12 repelling beads joined by 11 springs into a tree

Classical beads a to l move in three dimensions. Each of the springs ab, bc, cd, cf, cg, ch, ci, cj, ck, cl, de has the energy r²/2, and each of the 66 pairs of beads adds 1/r², r being their distance. Springs can cross. Enclose the lowest energy E₀.

Bounds are rounded outwards (lower ones down, upper ones up), the best c down, and energies in other dimensions up. Unless stated otherwise, gaps come from the printed bounds.

For any w > 0, 1/r² ≥ m(w) − wr²/2 with m = √(2w), and equality at w = 2/r⁴. Giving each pair a weight w leaves Σ m(w) plus a quadratic form in the positions, with the matrix Ω = L − L(w), where L is the springs' graph Laplacian and L(w) that of the weights. So Ω ⪰ 0 proves E₀ ≥ Σ m(w).

Equal weights. The degrees are 1, 2, 9, 2, 1, 1, 1, 1, 1, 1, 1, 1, and det(λ − L) = λ(λ − 1)⁶(λ² − 3λ + 1)(λ³ − 13λ² + 31λ − 12). Its lowest nonzero root, 0.382, must cover the eigenvalue 12w of L(w), so w = 0.03183 (rounded down) and E₀ ≥ 16.65.

Paths. There are 11, 38, 16, 1 pairs at graph distances D = 1, 2, 3, 4. Try w = c/D⁴. By Cauchy–Schwarz a pair's r² is at most D times the sum of r² along a shortest path, so it loads each spring there by c/D³, shared equally among such paths. The loads, divided by c, are
bc cd: 1 + 9/8 + 9/27 + 1/64 = 2.474
cf cg ch ci cj ck cl: 1 + 8/8 + 2/27 = 2.0741
ab de: 1 + 1/8 + 8/27 + 1/64 = 1.4369
Loads up to 1 keep Ω ⪰ 0, so c ≈ 0.4042. The unrounded c gives m ≈ 0.8991, 0.2248, 0.0999, 0.0562 and E₀ ≥ 20.08. Testing Ω directly allows c = 0.5496, for 23.42.

Free weights. E is convex in the Gram matrix of the beads, so its minimum in 11 dimensions is easy to find, and its unrounded distances give the best w, here rounded down.
pairs | D | r | w | m | r in 3D
ab de | 1 | 1.306 | 0.688 | 1.17303 | 1.32
bc cd | 1 | 1.689 | 0.245 | 0.70000 | 1.77
cf cg ch ci cj ck cl | 1 | 1.539 | 0.356 | 0.84380 | 1.56–1.59
ac ce | 2 | 2.994 | 0.0248 | 0.22271 | 3.09
bd | 2 | 2.648 | 0.0406 | 0.28496 | 3.33
bf bg bh bi bj bk bl df dg dh di dj dk dl | 2 | 2.432 | 0.0571 | 0.33793 | 1.91–3.12
fg fh fi fj fk fl gh gi gj gk gl hi hj hk hl ij ik il jk jl kl | 2 | 2.296 | 0.0719 | 0.37921 | 1.76–2.95
ad be | 3 | 3.772 | 0.00988 | 0.14057 | 4.58
af ag ah ai aj ak al ef eg eh ei ej ek el | 3 | 3.543 | 0.0126 | 0.15875 | 2.94–4.38
ae | 4 | 4.728 | 0.004 | 0.08944 | 5.80
Ω has the diagonal 0.185, 0.617, 5.968, 0.617, 0.185, 0.073, 0.073, 0.073, 0.073, 0.073, 0.073, 0.073, and exact elimination finds only the positive pivots 0.185, 0.09, 0.374, 0.327, 0.001, 0.001, 0.001, 0.001, 0.001, 0.0009, 0.0007. So E₀ ≥ 25.67. Weights of 14 digits (0.01 s) give 25.69, and with the best of 150 descents in 3D,
25.69 ≤ E₀ ≤ 27.12.

Relative to the upper bound, the gap is 39% with equal weights, 26% with paths, 14% with the best c and 5.3% with free weights. The relaxed optimum spans 8 dimensions (numerically), with Σx² = 14.7, 8.72, 2.64, 2.64, 2.64, 2.64, 2.64, 2.64 along its principal axes. The trial has Σx² = 25.3, 9.55, 7.47. Of the gap, from unrounded values, 0.1% is the quadratic form Ω, and the tangents lose 99.9%, led by the rows of fg (58.8%), bf (27.3%) and af (8.6%). The best energies found in 1D (53.08) and in 2D (30.61) obey the same bound.